A Delsarte–Yudin test of the axes through a cyclic code of length 42 and dimension 8 over GF(2) as a ground state of 1/r⁴ on ℝP⁴¹

N = 128 undirected axes in ℝ⁴² act as classical particles. Two at an angle θ have the distance r = sin θ. The energy E sums 1/r⁴ over all 8128 pairs, and E₀ is its minimum. The candidate is the axes through the sequences of length 42 over GF(2) that obey the linear recurrence with characteristic polynomial z⁸ + z⁷ + z⁵ + 1, with each symbol replaced by ±1 and the whole vector normalized.

Bounds are rounded outwards (lower ones down, upper ones up). Unlike other decimals, differences from a bound (also as percentages) use its printed value.

Words that differ in w places have the inner product 1 − (1/21)w. The code is linear, and listing it gives each word's partners as 21 at w = 16, 42 at w = 18, 128 at w = 21, 42 at w = 24, 21 at w = 26, 1 at w = 42. Opposite points share an axis, so the counts at ± each inner product are added and halved.

With t = cos²θ, a pair has f(t) = 1/(1 − t)². The zonal polynomials of ℝP⁴¹ are P₁ = (42t − 1)/41, P₂ = (2024t² − 264t + 3)/1763, P₃ = (7360t³ − 2208t² + 138t − 1)/5289, P₄ = (449280t⁴ − 232960t³ + 33600t² − 1344t + 7)/248583, … Decimals are calculated from unrounded values, and then rounded.
t | partners n | f | P₁ | P₂ | P₃ | P₄
0 | 64 | 1 | −1/41 | 3/1763 | −1/5289 | 7/248583
1/49 | 42 | 2401/2304 | −1/287 | −3709/4232963 | 0.00018137 | −3.3536×10⁻⁵
25/441 | 21 | 194481/173056 | 29/861 | −0.0030978 | 0.00020196 | 3.9756×10⁻⁶
So E/N = ½ Σ n f = 65.68406. The candidate's structure factors S_k = 1 + Σ n P_k are S₁ = 0, S₂ = 1.0070, S₃ = 0.99976, S₄ = 1.0005, so it's a 1-design. Any configuration's S_k are sums of squares, and for h = Σ c_k P_k,
2E/N = 128c₀ − h(1) + Σ n (f − h) + Σ_(k≥1) c_k S_k.
A bound needs h ≤ f and c₁, c₂, … ≥ 0.

Interpolating f at its own 0, 1/49, 1/49, 25/441, 25/441 gives Newton coefficients 1, 4753/2304, 175273/55296, 4.531328, 6.04514, and h = 1.053342 + 2.435397 P₁ + 4.069625 P₂ + 5.085208 P₃ + 3.344727 P₄. It proves E₀/N ≥ 59.419, and misses the candidate by (c₂S₂ + c₃S₃ + c₄S₄)/2 ≈ 6.3.

With S₁ = 0 the 127 partners have the mean t = 43/2667, so Jensen's inequality suggests a tangent nearby. At t = 1/50, f = 2500/2401 and f′ = 250000/117649, so the tangent is h = 1.049328 + 2.074371 P₁. The slack f − h = (2500/117649)(t − 1/50)²(149 − 100t)/(1 − t)² is nonnegative on [0, 1). Hence E₀/N ≥ (128c₀ − h(1))/2 ≈ (128 × 1.049328 − 7500/2401)/2, and
65.5951 ≤ E₀/N ≤ 65.6841.

These bounds differ by 0.0890, which is 7.4% of the 1.20 saved over random positions. Of the slack, 45.6% comes from t = 0, under 0.1% from t = 1/49 and 54.4% from t = 25/441.